Young-diagram inequalities for an SU(4) strip with three sites, one triangle and one pentagon per cell

For each n ∈ ℤ, the sites aₙ, bₙ and cₙ have four states (colours), P swaps two sites, and

H = Σₙ [4 [P(aₙ, bₙ) + P(aₙ, cₙ) + P(cₙ, aₙ₊₁) + P(bₙ, bₙ₊₁)] + P(cₙ, cₙ₊₁)].

Bound the ground-state energy per cell, e, in exact rationals.

Bounds and percentage ranges are rounded outwards (lower ends down, upper ends up), but values after ≈ are rounded to the nearest. The gap and percentages come from the printed bounds.

Averaged over n, let x = ⟨P(aₙ, bₙ)⟩, y = ⟨P(aₙ, cₙ) + P(cₙ, aₙ₊₁)⟩/2, z = ⟨P(bₙ, bₙ₊₁)⟩ and u = ⟨P(cₙ, cₙ₊₁)⟩, so that e = 4x + 8y + 4z + u. A block here is two groups of sites, with one coupling inside each and one between them. The sum P(A) of all swaps in a group equals Σ(column − row) over the boxes of its Young diagram, which has at most four rows and is written by row lengths. The swaps across are P(A; B) = P(A ∪ B) − P(A) − P(B), and α⊗β → γ gives the diagrams of A, B and A ∪ B. A block's lowest level, averaged over its images under the lattice's symmetries, is a linear inequality on the means, and a linear program combines these.

Single bonds give x ≥ −1, y ≥ −1, z ≥ −1 and u ≥ −1, so e ≥ −4 − 8 − 4 − 1 = −17. Such blocks of three or four gain nothing in x, y, z and u alone.

Blocks of up to five sites:
- P(c₁, a₂, a₃, c₃; c₂) is least for [211]⊗[1] → [2111], at −5 + 2 = −3, so y + u ≥ −3/2 (the last optimum had −2).
- 2P(c₁, c₂; a₂) − P(c₁, c₂) is least for [11]⊗[1] → [111], at 2(−3 + 1) − (−1) = −3, tied with [2]⊗[1] → [21], so 4y − u ≥ −3.
Then e = 4x + (12/5)(y + u) + (7/5)(4y − u) + 4z ≥ −4 − 18/5 − 21/5 − 4 = −79/5 = −15.8. An optimal point is x = −1, y = −9/10, z = −1, u = −3/5. Such blocks of six gain nothing in x, y, z and u alone.

Bring in the uncoupled p = ⟨P(bₙ, cₙ) + P(cₙ, bₙ₊₁)⟩/2, which must cancel in the end:
- 3P(c₁, b₂, c₂; a₂) − P(c₁, b₂, c₂) is least for [111]⊗[1] → [1111], at 3(−6 + 3) − (−3) = −6, tied with [21]⊗[1] → [211] and [3]⊗[1] → [31], so 3x + 6y − u − 2p ≥ −6.
- 2P(b₁, c₁; a₁) − P(b₁, c₁) is least for [11]⊗[1] → [111], at 2(−3 + 1) − (−1) = −3, tied with [2]⊗[1] → [21], so 2x + 2y − p ≥ −3.
- P(b₁, c₁, a₂, c₂, b₃; b₂) is least for [221]⊗[1] → [2211], at −5 + 2 = −3, tied with [311]⊗[1] → [3111], so x + 2z + 2p ≥ −3.
- P(c₁, a₂, b₂, a₃, c₃; c₂) is least for [221]⊗[1] → [2211], at −5 + 2 = −3, tied with [311]⊗[1] → [3111], so 2y + 2u + p ≥ −3.
Then e = (9/10)(3x + 6y − u − 2p) + (7/20)(2x + 2y − p) + (3/5)(x + 2z + 2p) + (19/20)(2y + 2u + p) + (14/5)z ≥ −27/5 − 21/20 − 9/5 − 57/20 − 14/5 = −139/10 = −13.9. An optimal point is x = −4/5, y = −3/4, z = −1, u = −7/10, p = −1/10.

Bring in the uncoupled q = ⟨P(aₙ, bₙ₊₁) + P(bₙ, aₙ₊₁)⟩/2, which must cancel in the end:
- P(a₁, b₁, a₂, c₂; c₁, b₂) is least for [211]⊗[2] → [2211], at −5 + 2 − 1 = −4, tied with [22]⊗[11] → [2211], [22]⊗[2] → [222] and [31]⊗[11] → [3111], so x + 2y + z + u + 2p + q ≥ −4.
- 2P(b₁, a₂; b₂) − P(b₁, a₂) is least for [11]⊗[1] → [111], at 2(−3 + 1) − (−1) = −3, tied with [2]⊗[1] → [21], so 2x + 2z − q ≥ −3.
Then e = (13/27)(x + 2y + z + u + 2p + q) + (23/27)(3x + 6y − u − 2p) + (13/27)(2x + 2z − q) + (1/9)(4y − u) + (20/27)(2y + 2u + p) + (23/9)z ≥ −52/27 − 46/9 − 13/9 − 1/3 − 20/9 − 23/9 = −367/27 ≈ −13.5926. An optimal point is x = −13/27, y = −8/9, z = −1, u = −5/9, p = −1/9, q = 1/27.

All two-group blocks of up to six among seven consecutive sites (ordered a₁, b₁, c₁, a₂, …), with 13 unknowns, give e ≥ −13.0517 from 12 inequalities, a separate certificate that is not printed. The uncoupled p and q were picked with hindsight, by trying subsets of the means in this program's certificate.

From above, take products of antisymmetrized blocks. A swap is −1 inside one, and between blocks its mean is the chance of equal colours. Periods of 1, 2, 3 and 4 cells were searched.
- Single sites, repeated every two cells: give colour 1 to a₁, a₂, colour 2 to b₁, c₁ and colour 3 to b₂, c₂. Then x = 0, y = 0, z = 0 and u = 0, so e ≤ 0.
- Pairs, repeated every four cells: antisymmetrize c₁a₂ in colours {1, 2}, b₂b₃ in colours {3, 4}, c₂a₃ in colours {3, 4}, c₃a₄ in colours {1, 2}, b₄b₅ in colours {1, 2} and c₄a₅ in colours {3, 4}. Then x = (2×0 + 2×1/2)/4 = 1/4, y = (−4×1 + 4×0)/8 = −1/2, z = (2×0 − 2×1)/4 = −1/2 and u = 0, so e ≤ −5.
- Up to four sites, repeated every four cells: antisymmetrize a₁c₁a₂c₂ in a singlet, b₁b₂a₃b₃ in a singlet and c₃a₄b₄c₄ in a singlet. Then x = (2×1/4 − 2×1)/4 = −3/8, y = (−5×1 + 3×1/4)/8 = −17/32, z = (−2×1 + 2×1/4)/4 = −3/8 and u = (−2×1 + 2×1/4)/4 = −3/8, so e ≤ −61/8 = −7.625.

Numerically, weighted clusters of 8 sites certify e ≥ −12.018 (0.4 s for the best cluster tried), and a matrix-product state of bond dimension 32 certifies e ≤ −10.083 (20 s). The gap between the rational bounds −13.0517 (from all two-group blocks) and −61/8 is 5.43, about 38% of the best upper bound's depth below the infinite-temperature energy of 4.25. By the numerical bounds, the rational lower bound's own error is 19 to 55% of that gap.

The matrix-product state has x = −0.496, y = −0.704, z = −0.533, u = −0.336, p = 0.031 and q = 0.134 (uncertified).

With coupling J on the u bonds, e = 4x + 8y + 4z + Ju. Leaving out the uncoupled pairs, the inequalities above give:

J | optimal x, y, z, u | e ≥
0 to 8 | −1, −9/10, −1, −3/5 | −76/5 − (3/5)J
8 to 16 | −1, −1/2, −1, −1 | −12 − J